A Robin wall in a linear-plus-cubic potential

(a) A particle on x > 0, with ψ′(0) = −(1/4)ψ(0), has H = −d²/dx² + V with V = x³/2 + x/4 (ħ²/2m = 1). Enclose its lowest energy E₀.
(b) As in (a), with V = x³ + x/4.
(c) As in (a), with V = 4x³ + x/4.

Bounds are rounded outwards (lower ones down, upper ones up). Gaps and percentages come from the rounded numbers as printed.

(a) The energy is ∫(ψ′² + Vψ²) − (1/4)ψ(0)². Completing the square with any W gives ∫((ψ′ + Wψ)² + Uψ²), with U = V + W′ − W², plus a boundary term. The boundary term is (W(0) − 1/4)ψ(0)², so W(0) = 1/4 gives E₀ ≥ inf U.

For W = 1/4, U = x³/2 + x/4 − 1/16, and
  U + 1/16 = x³/2 + x/4 ≥ 0
so E₀ ≥ −1/16 > −0.063.

With W = 1/4 + ax, inf U is largest near a = 0.676. For W = 1/4 + 3x/4, U = x³/2 + x/4 + 3/4 − (9x²/16 + 3x/8 + 1/16), and
  U − 19/40 = x³/2 − 9x²/16 − x/8 + 17/80 = (x − 5/6)²(x/2 + 187/732) + (15/976)(x − 68/45)² ≥ 0
so E₀ ≥ 19/40 = 0.475.

Upper bound. In this form of the energy a trial state needs no condition at 0. Take ψ = (1 + 5x/3)φ with φ = e^(−5x/3), so that ψ′/φ = −25x/9. Averaging over the normalized φ², ⟨xⁿ⁺¹⟩/⟨xⁿ⟩ = 3(n + 1)/10, so ⟨x⟩ = 3/10, ⟨x²⟩ = 9/50, ⟨x³⟩ = 81/500, ⟨x⁴⟩ = 243/1250 and ⟨x⁵⟩ = 729/2500. Then
  norm = ⟨25x²/9 + 10x/3 + 1⟩ = 1/2 + 1 + 1 = 5/2
  kinetic = ⟨625x²/81⟩ = 25/18
  potential = ⟨25x⁵/18 + 5x⁴/3 + 43x³/36 + 5x²/6 + x/4⟩ = 81/200 + 81/250 + 387/2000 + 3/20 + 3/40 = 459/400
Also ψ(0)²/∫φ² = 10/3, so E₀ ≤ (25/18 + 459/400 − 5/6)/(5/2) = 6131/9000 < 0.682.

Take ψ = (1 + 2x + 3x²)φ with φ = e^(−5x/2), so that ψ′/φ = −15x²/2 + x − 1/2. Averaging over the normalized φ², ⟨xⁿ⁺¹⟩/⟨xⁿ⟩ = (n + 1)/5, so ⟨x⟩ = 1/5, ⟨x²⟩ = 2/25, ⟨x³⟩ = 6/125, ⟨x⁴⟩ = 24/625, ⟨x⁵⟩ = 24/625, ⟨x⁶⟩ = 144/3125 and ⟨x⁷⟩ = 1008/15625. Then
  norm = ⟨9x⁴ + 12x³ + 10x² + 4x + 1⟩ = 216/625 + 72/125 + 4/5 + 4/5 + 1 = 2201/625
  kinetic = ⟨225x⁴/4 − 15x³ + 17x²/2 − x + 1/4⟩ = 54/25 − 18/25 + 17/25 − 1/5 + 1/4 = 217/100
  potential = ⟨9x⁷/2 + 6x⁶ + 29x⁵/4 + 5x⁴ + 3x³ + x² + x/4⟩ = 4536/15625 + 864/3125 + 174/625 + 24/125 + 18/125 + 2/25 + 1/20 = 81949/62500
Also ψ(0)²/∫φ² = 5, so E₀ ≤ (217/100 + 81949/62500 − 5/4)/(2201/625) < 0.634.

So 0.475 ≤ E₀ ≤ 0.634, a gap of 23% of the height above the sum of min V and the bare contact level (0.680). Numerically (uncertified) E₀ ≈ 0.6177. On the same scale the lower bounds −0.063 and 0.475 miss it by 100% and 21%, and the upper bounds 0.682 and 0.634 by 9.5% and 2.4%.

(b) The boundary term is (W(0) − 1/4)ψ(0)², so W(0) = 1/4 gives E₀ ≥ inf U.

For W = 1/4, U = x³ + x/4 − 1/16, and
  U + 1/16 = x³ + x/4 ≥ 0
so E₀ ≥ −1/16 > −0.063.

With W = 1/4 + ax, inf U is largest near a = 0.884. For W = 1/4 + 4x/5, U = x³ + x/4 + 4/5 − (16x²/25 + 2x/5 + 1/16), and
  U − 5/8 = x³ − 16x²/25 − 3x/20 + 9/80 = (x − 1/2)²(x + 1/5) + (4/25)(x − 5/8)² ≥ 0
so E₀ ≥ 5/8 = 0.625.

Upper bound. Take ψ = (1 + 2x)φ with φ = e^(−2x), so that ψ′/φ = −4x. Averaging over the normalized φ², ⟨xⁿ⁺¹⟩/⟨xⁿ⟩ = (n + 1)/4, so ⟨x⟩ = 1/4, ⟨x²⟩ = 1/8, ⟨x³⟩ = 3/32, ⟨x⁴⟩ = 3/32 and ⟨x⁵⟩ = 15/128. Then
  norm = ⟨4x² + 4x + 1⟩ = 1/2 + 1 + 1 = 5/2
  kinetic = ⟨16x²⟩ = 2
  potential = ⟨4x⁵ + 4x⁴ + 2x³ + x² + x/4⟩ = 15/32 + 3/8 + 3/16 + 1/8 + 1/16 = 39/32
Also ψ(0)²/∫φ² = 4, so E₀ ≤ (2 + 39/32 − 1)/(5/2) = 71/80 < 0.888.

Take ψ = (1 + 5x/2 + 11x²/2)φ with φ = e^(−3x), so that ψ′/φ = −33x²/2 + 7x/2 − 1/2. Averaging over the normalized φ², ⟨xⁿ⁺¹⟩/⟨xⁿ⟩ = (n + 1)/6, so ⟨x⟩ = 1/6, ⟨x²⟩ = 1/18, ⟨x³⟩ = 1/36, ⟨x⁴⟩ = 1/54, ⟨x⁵⟩ = 5/324, ⟨x⁶⟩ = 5/324 and ⟨x⁷⟩ = 35/1944. Then
  norm = ⟨121x⁴/4 + 55x³/2 + 69x²/4 + 5x + 1⟩ = 121/216 + 55/72 + 23/24 + 5/6 + 1 = 889/216
  kinetic = ⟨1089x⁴/4 − 231x³/2 + 115x²/4 − 7x/2 + 1/4⟩ = 121/24 − 77/24 + 115/72 − 7/12 + 1/4 = 223/72
  potential = ⟨121x⁷/4 + 55x⁶/2 + 397x⁵/16 + 95x⁴/8 + 85x³/16 + 5x²/4 + x/4⟩ = 4235/7776 + 275/648 + 1985/5184 + 95/432 + 85/576 + 5/72 + 1/24 = 7117/3888
Also ψ(0)²/∫φ² = 6, so E₀ ≤ (223/72 + 7117/3888 − 3/2)/(889/216) = 13327/16002 < 0.833.

So 0.625 ≤ E₀ ≤ 0.833, a gap of 24% of the height above the sum of min V and the bare contact level (0.874). Numerically (uncertified) E₀ ≈ 0.8116. On the same scale the lower bounds −0.063 and 0.625 miss it by 100% and 21%, and the upper bounds 0.888 and 0.833 by 8.7% and 2.4%.

(c) The boundary term is (W(0) − 1/4)ψ(0)², so W(0) = 1/4 gives E₀ ≥ inf U.

For W = 1/4, U = 4x³ + x/4 − 1/16, and
  U + 1/16 = 4x³ + x/4 ≥ 0
so E₀ ≥ −1/16 > −0.063.

With W = 1/4 + ax, inf U is largest near a = 1.55. For W = 1/4 + 3x/2, U = 4x³ + x/4 + 3/2 − (9x²/4 + 3x/4 + 1/16), and
  U − 11/10 = 4x³ − 9x²/4 − x/2 + 27/80 = 4x(x − 1/2)² + (7/4)(x − 3/7)² + 9/560 ≥ 0
so E₀ ≥ 11/10 = 1.1.

Upper bound. Take ψ = (1 + 5x/2)φ with φ = e^(−5x/2), so that ψ′/φ = −25x/4. Averaging over the normalized φ², ⟨xⁿ⁺¹⟩/⟨xⁿ⟩ = (n + 1)/5, so ⟨x⟩ = 1/5, ⟨x²⟩ = 2/25, ⟨x³⟩ = 6/125, ⟨x⁴⟩ = 24/625 and ⟨x⁵⟩ = 24/625. Then
  norm = ⟨25x²/4 + 5x + 1⟩ = 1/2 + 1 + 1 = 5/2
  kinetic = ⟨625x²/16⟩ = 25/8
  potential = ⟨25x⁵ + 20x⁴ + 89x³/16 + 5x²/4 + x/4⟩ = 24/25 + 96/125 + 267/1000 + 1/10 + 1/20 = 429/200
Also ψ(0)²/∫φ² = 5, so E₀ ≤ (25/8 + 429/200 − 5/4)/(5/2) = 201/125 = 1.608.

Take ψ = (1 + 7x/2 + 9x²)φ with φ = e^(−4x), so that ψ′/φ = −36x² + 4x − 1/2. Averaging over the normalized φ², ⟨xⁿ⁺¹⟩/⟨xⁿ⟩ = (n + 1)/8, so ⟨x⟩ = 1/8, ⟨x²⟩ = 1/32, ⟨x³⟩ = 3/256, ⟨x⁴⟩ = 3/512, ⟨x⁵⟩ = 15/4096, ⟨x⁶⟩ = 45/16384 and ⟨x⁷⟩ = 315/131072. Then
  norm = ⟨81x⁴ + 63x³ + 121x²/4 + 7x + 1⟩ = 243/512 + 189/256 + 121/128 + 7/8 + 1 = 2065/512
  kinetic = ⟨1296x⁴ − 288x³ + 52x² − 4x + 1/4⟩ = 243/32 − 27/8 + 13/8 − 1/2 + 1/4 = 179/32
  potential = ⟨324x⁷ + 252x⁶ + 565x⁵/4 + 175x⁴/4 + 185x³/16 + 7x²/4 + x/4⟩ = 25515/32768 + 2835/4096 + 8475/16384 + 525/2048 + 555/4096 + 7/128 + 1/32 = 80801/32768
Also ψ(0)²/∫φ² = 8, so E₀ ≤ (179/32 + 80801/32768 − 2)/(2065/512) < 1.503.

So 1.100 ≤ E₀ ≤ 1.503, a gap of 27% of the height above the sum of min V and the bare contact level (1.51). Numerically (uncertified) E₀ ≈ 1.4477. On the same scale the lower bounds −0.063 and 1.100 miss it by 100% and 23%, and the upper bounds 1.608 and 1.503 by 11% and 3.7%.